Order of two Bloch levels at R in a tetragonal lattice with space group P4₂/mcm

A particle in the infinite continuum has H = −∇² + V, with

V = −0.3 C₁ − 0.2 C₂ + 0.4 C₃ + 0.1 C₄
C₁ = cos x + cos y
C₂ = cos x cos y
C₃ = sin x sin y cos z
C₄ = cos 2x + cos 2y

The coordinates are the phases bᵢ·r of the cell's reciprocal basis, so ∇² = ∂x² + ∂y² + 1.5∂z², with energies in units of ħ²b₁²/2m. Reciprocal vectors G = (h, j, l) have integer entries, and |G|² = h² + j² + 1.5l².

At Bloch vector k = (1/2, 0, 1/2), sector A is even under (x, y, z) → (−x, −y, −z), and odd under (x, y, −z). Sector B is odd under (x, y, −z) and (−x, −y, −z). Bound their lowest levels, E_A and E_B, and Δ = E_B − E_A.

Bounds are rounded outwards (lower ones down, upper ones up), and each term in a sum's upper bound is rounded up. Percentages, and bounds on Δ for this V, come from the printed numbers.

Term by term V ≥ −(0.3×2 + 0.2×1 + 0.4×1 + 0.1×2) = −1.4, and subdividing the cell proves V ≥ v = −0.751.

Sector A has symmetrized waves of kinetic energy 0.625, 1.625, 1.625, …, of which 13 are needed.

function | kinetic energy t | mean square
f₁ = sin(x/2) sin(z/2) | 0.625 | 1/4
f₂ = sin(x/2 + y) sin(z/2) | 1.625 | 1/4
f₃ = sin(x/2 − y) sin(z/2) | 1.625 | 1/4
f₄ = sin(3x/2) sin(z/2) | 2.625 | 1/4
f₅ = sin(3x/2 + y) sin(z/2) | 3.625 | 1/4
f₆ = sin(3x/2 − y) sin(z/2) | 3.625 | 1/4
f₇ = sin(x/2 + 2y) sin(z/2) | 4.625 | 1/4
f₈ = sin(x/2 + y) sin(3z/2) | 4.625 | 1/4
f₉ = sin(x/2 − y) sin(3z/2) | 4.625 | 1/4
f₁₀ = sin(x/2 − 2y) sin(z/2) | 4.625 | 1/4
f₁₁ = sin(5x/2) sin(z/2) | 6.625 | 1/4
f₁₂ = sin(3x/2 + y) sin(3z/2) | 6.625 | 1/4
f₁₃ = sin(3x/2 − y) sin(3z/2) | 6.625 | 1/4

C₁f₁ = −(1/2) f₁ + (1/2) f₂ + (1/2) f₃ + (1/2) f₄
C₂f₁ = −(1/4) f₂ − (1/4) f₃ + (1/4) f₅ + (1/4) f₆
C₃f₁ = −(1/8) f₂ + (1/8) f₃ + (1/8) f₅ − (1/8) f₆ + (1/8) f₈ − (1/8) f₉ − (1/8) f₁₂ + (1/8) f₁₃
C₄f₁ = −(1/2) f₄ + (1/2) f₇ + (1/2) f₁₀ + (1/2) f₁₁
Vf₁ = 0.15 f₁ − 0.15 f₂ − 0.05 f₃ − 0.2 f₄ − 0.1 f₆ + 0.05 f₇ + 0.05 f₈ − 0.05 f₉ + 0.05 f₁₀ + 0.05 f₁₁ − 0.05 f₁₂ + 0.05 f₁₃

So f₁ has energy θ = 0.625 + 0.15 = 0.775, and squared couplings (after normalization) w₂ = 0.15² = 0.0225, w₃ = 0.05² = 0.0025, w₄ = 0.2² = 0.04, w₆ = 0.1² = 0.01, w₇ = 0.05² = 0.0025, w₈ = 0.05² = 0.0025, w₉ = 0.05² = 0.0025, w₁₀ = 0.05² = 0.0025, w₁₁ = 0.05² = 0.0025, w₁₂ = 0.05² = 0.0025 and w₁₃ = 0.05² = 0.0025. W = V − v is nonnegative with mean 0.901 in f₁, so Cauchy–Schwarz gives W ≥ |Wf₁⟩⟨Wf₁|/⟨f₁, Wf₁⟩ (Aronszajn). This rank-one term lifts the lowest level of −∇² + v from −0.126 to at least E, for any E between that and the next level, 0.874, at which Σ w/(t + v − E) ≤ 0.901²/(E + 0.126) − 0.901. At E = 0.64 the left side is 0.025/0.234 + 0.04/1.234 + 0.01/2.234 + 0.01/3.234 + 0.0075/5.234 ≤ 0.107 + 0.033 + 0.005 + 0.004 + 0.002 = 0.151 and the right is at least 0.158, so E_A ≥ 0.64. V averages 0 in f₂, so f₁ + u f₂ has energy (0.775 − 0.3 u + 1.625 u²)/(1 + u²), and u = 0.17 gives E_A ≤ 0.75.

Sector B starts at t = 0.625, 1.625, 1.625, …, of which 13 are needed.

function | t | mean square
g₁ = cos(x/2) sin(z/2) | 0.625 | 1/4
g₂ = cos(x/2 + y) sin(z/2) | 1.625 | 1/4
g₃ = cos(x/2 − y) sin(z/2) | 1.625 | 1/4
g₄ = cos(3x/2) sin(z/2) | 2.625 | 1/4
g₅ = cos(3x/2 + y) sin(z/2) | 3.625 | 1/4
g₆ = cos(3x/2 − y) sin(z/2) | 3.625 | 1/4
g₇ = cos(x/2 + 2y) sin(z/2) | 4.625 | 1/4
g₈ = cos(x/2 + y) sin(3z/2) | 4.625 | 1/4
g₉ = cos(x/2 − y) sin(3z/2) | 4.625 | 1/4
g₁₀ = cos(x/2 − 2y) sin(z/2) | 4.625 | 1/4
g₁₁ = cos(5x/2) sin(z/2) | 6.625 | 1/4
g₁₂ = cos(3x/2 + y) sin(3z/2) | 6.625 | 1/4
g₁₃ = cos(3x/2 − y) sin(3z/2) | 6.625 | 1/4

C₁g₁ = (1/2) g₁ + (1/2) g₂ + (1/2) g₃ + (1/2) g₄
C₂g₁ = (1/4) g₂ + (1/4) g₃ + (1/4) g₅ + (1/4) g₆
C₃g₁ = (1/8) g₂ − (1/8) g₃ + (1/8) g₅ − (1/8) g₆ − (1/8) g₈ + (1/8) g₉ − (1/8) g₁₂ + (1/8) g₁₃
C₄g₁ = (1/2) g₄ + (1/2) g₇ + (1/2) g₁₀ + (1/2) g₁₁
Vg₁ = −0.15 g₁ − 0.15 g₂ − 0.25 g₃ − 0.1 g₄ − 0.1 g₆ + 0.05 g₇ − 0.05 g₈ + 0.05 g₉ + 0.05 g₁₀ + 0.05 g₁₁ − 0.05 g₁₂ + 0.05 g₁₃

Here θ = 0.625 − 0.15 = 0.475, and w₂ = 0.15² = 0.0225, w₃ = 0.25² = 0.0625, w₄ = 0.1² = 0.01, w₆ = 0.1² = 0.01, w₇ = 0.05² = 0.0025, w₈ = 0.05² = 0.0025, w₉ = 0.05² = 0.0025, w₁₀ = 0.05² = 0.0025, w₁₁ = 0.05² = 0.0025, w₁₂ = 0.05² = 0.0025 and w₁₃ = 0.05² = 0.0025. Now W has mean 0.601, and E = 0.33 lies between −0.126 and 0.874. The sum is 0.085/0.544 + 0.01/1.544 + 0.01/2.544 + 0.01/3.544 + 0.0075/5.544 ≤ 0.157 + 0.007 + 0.004 + 0.003 + 0.002 = 0.173, against 0.601²/0.456 − 0.601 ≥ 0.191, so E_B ≥ 0.33. V averages 0 in g₃, so g₁ + u g₃ has energy (0.475 − 0.5 u + 1.625 u²)/(1 + u²), and u = 0.21 gives E_B ≤ 0.43.

So far −0.42 ≤ Δ ≤ −0.21, which already puts B lower. Now let P project on a sector's n functions of least kinetic energy, listed above or not. Ritz's upper bound ignores the rest. Schur's lower bound keeps the couplings to them, but lowers V to −0.751 among them. Aronszajn's lowers W = V + 0.751 ≥ 0 to WP(PWP)⁻¹PW, and also bounds the second level, which Temple's inequality needs.

sector | n | Ritz (upper) | Schur | Aronszajn | Temple | (upper − best lower)/splitting | time
A | 1 | 0.78 | 0.63 | 0.64 | −0.16 | 43% | 5 ms
A | 3 | 0.750 | 0.699 | 0.702 | 0.632 | 15% | 5 ms
A | 7 | 0.7188 | 0.7142 | 0.7143 | 0.6941 | 1.4% | 5 ms
A | 17 | 0.71507 | 0.71493 | 0.71493 | 0.71365 | 0.043% | 6 ms
A | 41 | 0.7149439 | 0.7149417 | 0.7149418 | 0.7149061 | 0.00064% | 10 ms
B | 1 | 0.48 | 0.30 | 0.34 | 0.16 | 43% | 4 ms
B | 3 | 0.401 | 0.382 | 0.383 | 0.365 | 5.5% | 4 ms
B | 7 | 0.3895 | 0.3866 | 0.3867 | 0.3789 | 0.85% | 5 ms
B | 17 | 0.387058 | 0.386963 | 0.386965 | 0.386426 | 0.028% | 6 ms
B | 41 | 0.3869714 | 0.3869697 | 0.3869697 | 0.3869535 | 0.00052% | 9 ms

Hence −0.3279742 ≤ Δ ≤ −0.3279704, and B is lower. Among all the levels at this k (uncertified), E_A is shared by bands 3 and 4 and E_B is shared by bands 1 and 2.

First-order perturbation theory gives Δ = −0.3. Second order gives 0.775 − 0.025/1 − 0.04/2 − 0.01/3 − 0.01/4 − 0.0075/6 ≈ 0.7229 for A, which is provably too high, by about 2.4% of |Δ|. For B it gives 0.475 − 0.085/1 − 0.01/2 − 0.01/3 − 0.01/4 − 0.0075/6 ≈ 0.3779, which is provably too low, by about 2.8% of |Δ|.

By Hellmann–Feynman, ⟨C⟩ is a level's slope in that term's amplitude. The means in the converged states are uncertified, and the last column is proved.

term | mean in f₁ | in state A | in g₁ | in state B | Δ without the term
C₁ | −1/2 | −0.17 | 1/2 | 0.89 | [−0.000001, 0.000001]
C₂ | 0 | −0.05 | 0 | 0.20 | [−0.279, −0.278]
C₃ | 0 | −0.06 | 0 | −0.04 | [−0.334, −0.333]
C₄ | 0 | −0.14 | 0 | 0.07 | [−0.350, −0.349]